A particle in a wavy disc with the harmonics 1 and 6

A hard wall follows (0.8ρ cos t, ρ sin t), with ρ = 1 + 0.2 cos t − 0.05 cos 6t. Bound the lowest eigenvalue λ of the continuum −∇² inside.

Bounds, including those on the sums u and v, are rounded outwards (lower ones down, upper ones up). Percentages come from the printed bounds.

The area is 0.817π, so Faber–Krahn gives λ ≥ 7.078. In polar coordinates, these two sums solve −∇²ψ = k²ψ exactly, for k = 2.67 and 2.76:

u = J₀(2.67r) + 0.5 J₁(2.67r) cos θ − 0.31 J₂(2.67r) cos 2θ − 0.05 J₃(2.67r) cos 3θ − 0.6 J₄(2.67r) cos 4θ + 2.4 J₅(2.67r) cos 5θ − 22 J₆(2.67r) cos 6θ + 43 J₇(2.67r) cos 7θ
v = J₀(2.76r) + 0.54 J₁(2.76r) cos θ − 0.3 J₂(2.76r) cos 2θ − 0.95 J₄(2.76r) cos 4θ + 3.3 J₅(2.76r) cos 5θ − 19 J₆(2.76r) cos 6θ + 30 J₇(2.76r) cos 7θ

Along the part of the wall that symmetry doesn't repeat, with each term rounded to three decimals and left out if that gives zero:

t | r, θ | u on the wall | v on the wall
0° | 0.920, 0.0° | −0.026 + 0.254 − 0.136 − 0.010 − 0.042 + 0.043 − 0.084 + 0.030 = 0.029 | −0.068 + 0.263 − 0.135 − 0.074 + 0.069 − 0.087 + 0.026 = −0.006
15° | 0.972, 18.5° | −0.095 + 0.224 − 0.113 − 0.007 − 0.014 − 0.002 + 0.041 − 0.027 = 0.007 | −0.135 + 0.229 − 0.112 − 0.024 − 0.004 + 0.043 − 0.024 = −0.027
30° | 1.045, 35.8° | −0.181 + 0.167 − 0.047 + 0.004 + 0.051 − 0.076 + 0.139 − 0.023 = 0.034 | −0.218 + 0.167 − 0.046 + 0.089 − 0.120 + 0.144 − 0.020 = −0.004
45° | 1.034, 51.3° | −0.168 + 0.132 + 0.032 + 0.012 + 0.055 − 0.017 − 0.099 + 0.064 = 0.011 | −0.206 + 0.132 + 0.032 + 0.097 − 0.026 − 0.102 + 0.055 = −0.018
60° | 1.002, 65.2° | −0.131 + 0.094 + 0.094 + 0.012 + 0.009 + 0.052 − 0.115 − 0.006 = 0.009 | −0.170 + 0.095 + 0.092 + 0.016 + 0.083 − 0.119 − 0.005 = −0.008
75° | 1.039, 77.9° | −0.174 + 0.044 + 0.135 + 0.008 − 0.041 + 0.064 + 0.049 − 0.066 = 0.019 | −0.212 + 0.044 + 0.132 − 0.073 + 0.102 + 0.051 − 0.057 = −0.013
90° | 1.050, 90.0° | −0.186 + 0.148 − 0.064 + 0.174 = 0.072 | −0.224 + 0.145 − 0.113 + 0.180 = −0.012
105° | 0.937, 102.1° | −0.049 − 0.052 + 0.126 − 0.006 − 0.029 − 0.041 + 0.028 + 0.033 = 0.010 | −0.090 − 0.054 + 0.125 − 0.052 − 0.065 + 0.029 + 0.029 = −0.078
120° | 0.811, 114.8° | 0.130 − 0.118 + 0.078 − 0.008 + 0.004 − 0.020 − 0.035 + 0.001 = 0.032 | 0.089 − 0.125 + 0.078 + 0.008 − 0.032 − 0.037 + 0.001 = −0.018
135° | 0.777, 128.7° | 0.180 − 0.178 + 0.025 − 0.006 + 0.021 + 0.005 − 0.020 − 0.010 = 0.017 | 0.141 − 0.190 + 0.025 + 0.037 + 0.007 − 0.021 − 0.008 = −0.009
150° | 0.749, 144.2° | 0.224 − 0.234 − 0.034 − 0.002 + 0.016 + 0.017 + 0.022 + 0.002 = 0.011 | 0.185 − 0.250 − 0.035 + 0.029 + 0.027 + 0.023 + 0.002 = −0.019
165° | 0.657, 161.5° | 0.366 − 0.275 − 0.073 + 0.003 − 0.003 + 0.005 + 0.002 = 0.025 | 0.331 − 0.298 − 0.074 − 0.006 + 0.001 + 0.005 + 0.002 = −0.039
180° | 0.600, 180.0° | 0.454 − 0.285 − 0.080 + 0.004 − 0.009 − 0.006 − 0.007 − 0.002 = 0.069 | 0.423 − 0.310 − 0.081 − 0.016 − 0.010 − 0.008 − 0.001 = −0.003

A fine grid with a bound on the second derivative proves u ≥ 0.0058 and v ≤ −0.0013 on the whole wall. As v(0) = 1, a nodal domain of v lies inside, so λ ≤ 2.76² = 7.6176. If u were negative somewhere inside, that nodal domain would have the level 2.67², and so by Faber–Krahn an area of at least 0.8112π. For r ≤ 0.1, |Jₘ(x)| ≤ (x/2)ᵐ/m! gives u ≥ J₀(0.267) − 0.070 > 0. The remaining area 0.807π is too small. So u is positive, and by Barta λ ≥ 2.67² = 7.1289. Linear programs for the coefficients, which must leave a margin for the gaps in the grid, give:

highest order | lower | upper | gap/upper | time
0 | 5.1 | 16.1 | 68% | 0.2 s
1 | 5.24 | 9.61 | 45% | 0.4 s
2 | 6.60 | 8.22 | 20% | 0.3 s
4 | 6.64 | 8.02 | 17% | 0.5 s
7 | 7.21 | 7.57 | 4.8% | 0.7 s
11 | 7.32 | 7.45 | 1.7% | 1.0 s
17 | 7.362 | 7.410 | 0.65% | 1.5 s

The best lower bound, 7.362, beats Faber–Krahn by 4.0%.